A Schur complement for the quantum dimer model on an open ladder of four rungs

The bonds ⟨ij⟩ are 1–2, 1–3, 2–4, 3–4, 3–5, 4–6, 5–6, 5–7, 6–8, 7–8. The states are the coverings of all sites by disjoint bonds. Each way of re-pairing two dimers has amplitude −t, and adds v to the energy of the covering that allows it. Enclose the lowest eigenvalue E₀ for
  (a) t = 1; v = −4
  (b) t = 3; v = −1

Bounds, including intermediate ones, are rounded outwards (lower ones down, upper ones up). Percentages come from the rounded numbers as printed.

(a) No off-diagonal element is positive, so by Perron–Frobenius some ground state is nonnegative and has every symmetry. Up to the site permutations (1 2)(3 4)(5 6)(7 8) and (1 7)(2 8)(3 5)(4 6), the amplitudes (with their weights) are ψ₁ on [1–2 3–4 5–6 7–8] (1), ψ₂ on [1–2 3–4 5–7 6–8] (2), ψ₃ on [1–2 3–5 4–6 7–8] (1), ψ₄ on [1–3 2–4 5–7 6–8] (1). The weight w counts the configurations that share an amplitude. H is symmetric for the squared norm Σ wψ², and ⟨H⟩ = Σ wψ(Hψ)/Σ wψ². On the amplitudes, H acts as
  (Hψ)₁ = −12ψ₁ − 2ψ₂ − ψ₃
  (Hψ)₂ = −ψ₁ − 8ψ₂ − ψ₄
  (Hψ)₃ = −ψ₁ − 4ψ₃
  (Hψ)₄ = −2ψ₂ − 8ψ₄

Single out ψ₁, which has the lowest diagonal entry. Call its index a, and write Hₐₖ for the coefficient of ψₖ in (Hψ)ₐ. The block Q of the other amplitudes has no positive off-diagonal element. So for any positive vector u, it exceeds the diagonal matrix of the ratios dₖ = (Qu)ₖ/uₖ by a sum of squares. Eliminating those amplitudes then proves H ≥ E, if E is below every dₖ and Σₖ HₐₖHₖₐ/(dₖ − E) ≤ Hₐₐ − E. With u = (1, …, 1) the ratios are −9, −4, −10, and E = −12.67 passes:
  2/(−9 + 12.67) + 1/(−4 + 12.67) ≤ 0.6603 ≤ −12 + 12.67 = 0.67.

With u = (2, 1, 1) the ratios are −17/2, −4, −12, and E = −12.61 passes:
  2/(−17/2 + 12.61) + 1/(−4 + 12.61) ≤ 0.6028 ≤ −12 + 12.61 = 0.61.

For an upper bound, ψ = (17, 4, 2, 2) has Hψ = (−214, −51, −25, −24) and ⟨H⟩ = (−3638 − 408 − 50 − 48)/(289 + 32 + 4 + 4) = −592/47 ≤ −12.5957. Second-order perturbation theory, Hₐₐ − Σₖ HₐₖHₖₐ/(Hₖₖ − Hₐₐ), gives −12 − 1/2 − 1/8 = −12.625, provably too low.

Hence −12.61 ≤ E₀ ≤ −12.5957, a gap of 2.4% of the trial energy's depth below the best unsymmetrized configuration (at −12). Numerically (uncertified) E₀ ≈ −12.5969, so the lower bound has 92% of the slack.

(b) Now
  (Hψ)₁ = −3ψ₁ − 6ψ₂ − 3ψ₃
  (Hψ)₂ = −3ψ₁ − 2ψ₂ − 3ψ₄
  (Hψ)₃ = −3ψ₁ − ψ₃
  (Hψ)₄ = −6ψ₂ − 2ψ₄

Single out ψ₁. With u = (1, …, 1) the ratios are −5, −1, −8, and E = −8.84 passes:
  18/(−5 + 8.84) + 9/(−1 + 8.84) ≤ 5.8355 ≤ −3 + 8.84 = 5.84.

With u = (30, 16, 27) the ratios are −47/10, −1, −26/3, and E = −8.69 passes:
  18/(−47/10 + 8.69) + 9/(−1 + 8.69) ≤ 5.6817 ≤ −3 + 8.69 = 5.69.

For an upper bound, ψ = (11, 8, 4, 7) has Hψ = (−93, −70, −37, −62) and ⟨H⟩ = (−1023 − 1120 − 148 − 434)/(121 + 128 + 16 + 49) = −2725/314 ≤ −8.6783. Second-order perturbation theory gives −3 − 18 − 9/2 = −25.5, provably too low.

Hence −8.69 ≤ E₀ ≤ −8.6783, a gap of 0.21% of the trial energy's depth below the best unsymmetrized configuration (at −3). Numerically E₀ ≈ −8.6831, so the lower bound has 59% of the slack.